How much charge puts NaHe¹²⁺'s 2pπ level at −18?

An electron in ℝ³ has H = −½Δ − λ(11/r_A + 2/r_B) in atomic units, with A and B fixed 0.25 apart. 2pπ is the lowest level with axial angular momentum 1. We enclose the coupling λ at which its energy is −18.

Bounds are rounded outwards (lower ones down, upper ones up), and the denominator ⟨P·WP⟩ is rounded down. Gaps come from the printed bounds.

Put ξ = (r_A+r_B)/0.25, η = (r_B−r_A)/0.25 and ψ = (x+iy)e^(−0.75ξ)P(ξ,η), with AB along z. Times 2r_Ar_B, the equation becomes LP = λWP, with W = 3.25ξ + 2.25η ≥ 1 and
LP = −(ξ²−1)(P_ξξ − 1.5P_ξ) − 4ξ(P_ξ − 0.75P) − (1−η²)(P_ηη − 0.5625P) + 4ηP_η.
L is symmetric for the weight [(ξ²−1)(1−η²)]e^(−1.5ξ), under which ξ and η are independent, with ⟨ξ⟩ = 13/5, ⟨ξ²⟩ = 119/15, ⟨η²⟩ = 1/5, ⟨η⁴⟩ = 3/35, ⟨η⁶⟩ = 1/21 and ⟨η⁸⟩ = 1/33.

λ is the lowest eigenvalue of this problem, and Temple's bound needs a floor ρ under the second. The values of 1/λ are the eigenvalues of the attraction relative to −½Δ + 18. For one charge Z they are (1/6)Z times 1/2 (once), 1/3, 1/4, …, from hydrogen's levels at m = 1. By Weyl's inequality, the sum's second is at most A's second plus B's first. So 1/λ₂ ≤ (11/6)(1/3) + (1/3)(1/2), and ρ = 9/7 will do. Adding the two top ones already gives λ ≥ 12/13.

L acts as
L(1) = 0.5625 + 3ξ − 0.5625η²,
L(η) = 4.5625η + 3ξη − 0.5625η³,
L(η²) = −2 + 10.5625η² + 3ξη² − 0.5625η⁴,
so P = 13 + 7η + 2η² has LP = 3.3125 + 39ξ + 31.9375η + 21ξη + 13.8125η² + 6ξη² − 3.9375η³ − 1.125η⁴ and WP = 42.25ξ + 29.25η + 22.75ξη + 15.75η² + 6.5ξη² + 4.5η³.
Then ⟨P·LP⟩/⟨P·WP⟩ ≈ 1602.091/1688.937, the mean, is between 0.94857 and 0.94858, so λ ≤ 0.94858. The residual f = LP − 0.95WP is
3.3125 − 1.1375ξ + 4.15η − 0.6125ξη − 1.15η² − 0.175ξη² − 8.2125η³ − 1.125η⁴.
Averaged over η, f² is about 9.899 − 7.126ξ + 1.451ξ², and its exact coefficients give ⟨f²⟩ ≤ 2.89. The variance is at most ⟨f²/W⟩/⟨P·WP⟩, and W ≥ 1 puts that under 2.89/(1×1688.937) ≤ 0.00172. Temple's bound, mean − variance/(ρ − mean), is λ ≥ 0.94857 − 0.00172/(9/7 − 0.94858) ≥ 0.9434.

Goerisch's device recovers what W ≥ 1 wastes: for any polynomial w, ⟨f²/W⟩ ≤ 2⟨fw⟩ − ⟨Ww²⟩ + ⟨(f−Ww)²⟩/1. From 2.89 at w = 0, the best w of degrees (0,1) in ξ and η gives 2.32 (λ ≥ 0.94449), (1,2) gives 1.12 (λ ≥ 0.94660), (1,4) gives 0.601 (λ ≥ 0.94751), (2,6) gives 0.399 (λ ≥ 0.94786) and (4,8) gives 0.328 (λ ≥ 0.94799).

At w = 0, dropping any term but the 13 from 13 + 7η + 2η² leaves [0.548, 0.977] without 7η and [0.903, 0.950] without 2η².

Lehmann's method maximizes Temple's bound over all P of given degrees in ξ and η, still with ρ = 9/7. The small w has the same degrees as P, and the large w, which the gap refers to, one more in ξ and two more in η. Each row raises whichever degree turns out to help more.
degrees | λ ≥ (small w) | λ ≥ (large w) | λ ≤ | gap/λ | time
(0,0) | 0.601 | 0.904 | 0.977 | 7.7% | 2 ms
(0,1) | 0.9188 | 0.9431 | 0.9500 | 0.73% | 3 ms
(0,2) | 0.94501 | 0.94759 | 0.94854 | 0.10% | 4 ms
(1,2) | 0.94727 | 0.94805 | 0.94839 | 0.036% | 10 ms
(1,3) | 0.94797 | 0.94822 | 0.94836 | 0.015% | 20 ms
(2,3) | 0.948244 | 0.948309 | 0.948346 | 0.0039% | 40 ms
(3,3) | 0.948304 | 0.948331 | 0.948345 | 0.0015% | 70 ms
(4,3) | 0.9483197 | 0.9483375 | 0.9483440 | 0.00069% | 0.1 s
(4,4) | 0.9483367 | 0.9483406 | 0.9483437 | 0.00033% | 0.2 s

By scaling, charges 11 and 2 at the distance 0.25λ have the energy (−18)/λ². By the virial theorem, distance times energy falls as they part, so NaHe¹²⁺ at 0.25 has 2pπ below (−18)/0.948344 ≤ −18.98.